Partition function of an Ising spin glass on a Möbius ladder of 5 rungs

Spins σ = ±1 on sites a to j have H = −ΣJσσ′ over 15 bonds.
J = 1: ab, cd, de, di, ef, ej, fg, gh, hi, ij
J = −1: af, aj, bc, bg, ch
Bound ln Z at kT = 2.

Bounds are rounded outwards (lower ones down, upper ones up), and the gaps between them come from the printed numbers.

As a trial state, keep only the tree af, bc, bg, de, ef, ej, fg, hi, ij. Correlations multiply along it, with t = tanh(1/2) = 0.4621, so the other bonds' J⟨σσ⟩ are: ab via fg, t³; aj via fe, t³; cd via bgfe, t⁵; ch via bgfeji, −t⁷; di via ej, t³; gh via feji, t⁵. Gibbs–Bogoliubov adds (3t³ + 2t⁵ − t⁷)/T to 10 ln 2 + 9 ln cosh(1/2), so ln Z ≥ 8.179. Retuning the tree's correlations gives 8.357, with ej moving most, to 0.80.

If a random tree contains each bond with probability ρ, then H is the mean of tree models with couplings J/ρ, and convexity bounds ln Z from above. With the two trees
af, bc, cd, ch, de, ef, ej, gh, ij
ab, aj, bg, ch, di, ef, fg, hi, ij
equally likely, ln Z ≤ 10 ln 2 + 6 ln cosh(1) + 3 ln cosh(1/2) ≤ 9.895. Over all 1,815 spanning trees, ρ is the effective resistance: 19/33 on af, bg, ch, di, ej; 101/165 on ab, aj, bc, cd, de, ef, fg, gh, hi, ij. That gives 9.752.

Any n sites can hold Σρ ≤ n − 1, and within that limit the best ρ evens out |J|/ρ. The densest part is the whole graph, with Σ|J| = 15 for nine tree bonds. So ln Z ≤ 10 ln 2 + 9 ln cosh(5/6) ≤ 9.751, whatever the signs.

Splitting Z by the relative signs of some spins merges them into one, which feels the sum of their fields. Each line bounds one branch's ln Z with its own best ρ, after any constant ΣJσσ′/T among the merged spins.
b = h: field a − 2c + i; 9 ln 2 + ln cosh(1) + 6 ln cosh(5/6) + ln cosh(1/2) ≤ 8.6714
b = −h: field a − 2g − i; 9 ln 2 + ln cosh(1) + 6 ln cosh(5/6) + ln cosh(1/2) ≤ 8.6714
b = h = j: field −2c + e + 2i; 8 ln 2 + 4 ln cosh(1) + 3 ln cosh(1/2) ≤ 7.641
b = h = −j: field 2a − 2c − e; 8 ln 2 + 2 ln cosh(1) + 3 ln cosh(5/6) + 2 ln cosh(1/2) ≤ 7.593
b = −h = j: field e − 2g; 8 ln 2 + ln cosh(1) + 2 ln cosh(3/4) + 4 ln cosh(1/2) ≤ 6.976
b = −h = −j: field 2a − e − 2g − 2i; 8 ln 2 + 6 ln cosh(1) + ln cosh(1/2) ≤ 8.268
b = h = j = d: field −c + 2e + 3i; 7 ln 2 + ln cosh(3/2) + ln cosh(1) + 4 ln cosh(1/2) ≤ 6.622
b = h = j = −d: field −3c + i; 7 ln 2 + ln cosh(3/2) + 4 ln cosh(1/2) ≤ 6.188
b = h = −j = d: field 2a − c + i; 7 ln 2 + ln cosh(1) + 5 ln cosh(1/2) ≤ 5.887
b = h = −j = −d: field 2a − 3c − 2e − i; 7 ln 2 + ln cosh(3/2) + 3 ln cosh(1) + 2 ln cosh(1/2) ≤ 7.250
b = −h = j = d: field c + 2e − 2g + i; 7 ln 2 + 3 ln cosh(1) + 3 ln cosh(1/2) ≤ 6.514
b = −h = j = −d: field −c − 2g − i; 7 ln 2 + ln cosh(1) + 5 ln cosh(1/2) ≤ 5.887
b = −h = −j = d: field 2a + c − 2g − i; 7 ln 2 + 3 ln cosh(1) + 3 ln cosh(1/2) ≤ 6.514
b = −h = −j = −d: field 2a − c − 2e − 2g − 3i; 7 ln 2 + ln cosh(3/2) + 4 ln cosh(9/8) + ln cosh(1/2) ≤ 7.956
The table sums Z over these branches and those of further splits, giving each its own retuned tree for the lower bound. The spins are picked greedily for the upper bound, in an untimed search. Gaps are relative to ln Z − 10 ln 2, which by enumeration is 1.897.
spins merged | ln Z ≥ | ln Z ≤ | gap | time
bh | 8.514 | 9.365 | 45% | 0.09 s
bhj | 8.722 | 9.109 | 20% | 0.1 s
bhjd | 8.795 | 8.932 | 7.2% | 0.1 s
bhjdf | 8.828 | 8.829 | 0.053% | 0.03 s

Of five rings of 4 bonds, bchg and cdih are frustrated. Enumeration gives the levels −13 (×2), −11 (×4), −9 (×8), −7 (×40), … and ln Z = 8.828. Bethe's choice ρ = 1 gives 8.733, which the bounds already show to be too low. At other temperatures, without branching, ln Z is bounded as follows.
T | tree ≥ | exact | reweighted ≤
8 | 7.00 | 7.05 | 7.13
4 | 7.22 | 7.40 | 7.70
1 | 13.94 | 14.04 | 16.01
1/2 | 26.72 | 26.73 | 30.71